The monomer–dimer gas on a three-dimensional net with coordination 6 and 8

The infinite net has sites A and B in each cell (r₁,r₂,r₃). The bonds are A–A(0,0,1), A–B, A–B(1,0,0), A–B(0,−1,0), A–B(0,0,−1), B–B(0,1,0), B–B(0,0,1) and their translates, where a bare letter means cell 0. Dimers cover bonds, no two sharing a site, with activity z = 2. Bound the pressure p = lim (ln Z)/N per site.

Bounds are rounded outwards (lower ones down, upper ones up), and the gaps between them come from the printed numbers.

By Heilmann–Lieb the matching polynomial's roots are real, with squares x ≤ 4(8 − 1) = 28. So p is the mean of g(x) = ½ ln(1 + 2x), whose derivatives alternate in sign. By Godsil, ⟨xᵏ⟩ counts closed walks of length 2k on the tree of self-avoiding paths.

From A, the paths of 1, 2, … steps number 6, 38, 230, 1334, 7676, and the closed walks of 2, 4, … steps 6, 6² + 2×5 + 4×7 = 74, 6³ + 2×6×38 + 2×5² + 4×7² + 230 = 1148, then 19906 and 368214.
From B, the paths of 1, 2, … steps number 8, 48, 278, 1606, 9224, and the closed walks of 2, 4, … steps 8, 8² + 4×5 + 4×7 = 112, 8³ + 2×8×48 + 4×5² + 4×7² + 278 = 1854, then 33368 and 631780.
With three rings of 3 bonds per cell, the mean first departs from that on the tree of all non-reversing paths at k = 3: 1510 − 6×3/2 = 1501.

For k = 0, 1, …, the moments mₖ = ⟨xᵏ⟩ begin 1, 7, 93, 1501, 26637, 499997, 9739887, 194793431. The means of (28 − x)xᵏ begin 21, 103, 1103, 15391, 245839, 4260029.

A Gauss, Radau or Lobatto rule replaces the spectrum by a few weighted nodes with the same moments up to order K, fixing none, one or both ends of x's range as nodes. The others are the roots of a polynomial that is orthogonal under the weight which vanishes at those ends. The rule integrates a Hermite interpolant of g, whose remainder has one sign, so rules with a node at 0 give lower bounds and the others upper bounds.
K = 1: Lobatto gives (3/4) g(0) + (1/4) g(28), so p ≥ 0.505.
   Gauss gives g(7), so p ≤ 1.355.
K = 2: Radau gives (44/93) g(0) + (49/93) g(93/7), so p ≥ 0.873.
   Radau gives (441/485) g(103/21) + (44/485) g(28) ≈ 1.0822 + 0.1834, so p ≤ 1.266.
K = 3: Lobatto gives 0.40649 g(0) + 0.55625 g(1103/103) + 0.037258 g(28) ≈ 0 + 0.865 + 0.075, so p ≥ 0.940.
   Gauss, from the roots of 22x² − 425x + 929, gives 0.6860 g(2.513) + 0.31396 g(16.805) ≈ 0.6161 + 0.5564, so p ≤ 1.173.
K = 4: Radau, from the roots of 929x² − 23433x + 112120, gives 0.3076 g(0) + 0.48607 g(6.4174) + 0.2063 g(18.81) ≈ 0 + 0.638 + 0.377, so p ≥ 1.015.
   Radau, from the roots of 6277x² − 104801x + 184332, gives 0.6228 g(1.998) + 0.3613 g(14.70) + 0.01588 g(28) ≈ 0.501 + 0.617 + 0.032, so p ≤ 1.150.
K = 5: Lobatto, from the roots of 46083x² − 1043143x + 4284692, gives 0.2781 g(0) + 0.4659 g(5.392) + 0.24912 g(17.244) + 0.006856 g(28) ≈ 0 + 0.5746 + 0.4446 + 0.0139, so p ≥ 1.033.
   Gauss, from the roots of 17243x³ − 536819x² + 4049240x − 4302256, gives 0.50343 g(1.2665) + 0.35155 g(9.8353) + 0.14502 g(20.031) ≈ 0.3177 + 0.5324 + 0.2694, so p ≤ 1.120.

Gaps are relative to the last row's midpoint, p ≈ 1.08.
K | p ≥ | p ≤ | gap/p
6 | 1.056 | 1.112 | 5.2%
7 | 1.062 | 1.100 | 3.5%
8 | 1.071 | 1.096 | 2.3%
9 | 1.074 | 1.091 | 1.6%
These rules and 9 exact moments took 0.9 s. The Mayer series begins 7 − 93 + 6004/3 − 53274 ≈ −51359, with growing terms. Over a range of z, K = 8 gives:
z | p ≥ | p ≤
1/2 | 0.6032 | 0.6050
1 | 0.8248 | 0.8328
2 | 1.071 | 1.096
4 | 1.335 | 1.389
8 | 1.608 | 1.704
20 | 1.977 | 2.141

The covered share of the sites is ρ = ⟨zx/(1 + zx)⟩. Its derivatives in x alternate too, and the rules without the top node are Padé approximants. These are the first few.
ρ ≤ 7z/(1 + 7z) ≤ 0.9334
ρ ≥ 49z/(7 + 93z) ≥ 0.5077
ρ ≤ (154z + 929z²)/(22 + 425z + 929z²) ≤ 0.8771
ρ ≥ (6503z + 77634z²)/(929 + 23433z + 112120z²) ≥ 0.6519
ρ ≤ (120701z + 2154134z² + 4302256z³)/(17243 + 536819z + 4049240z² + 4302256z³) ≤ 0.8370
K = 9 gives 0.746 ≤ ρ ≤ 0.795. The Bethe approximation, which ignores rings, gives p ≈ 1.0854, and that is not excluded by the bounds.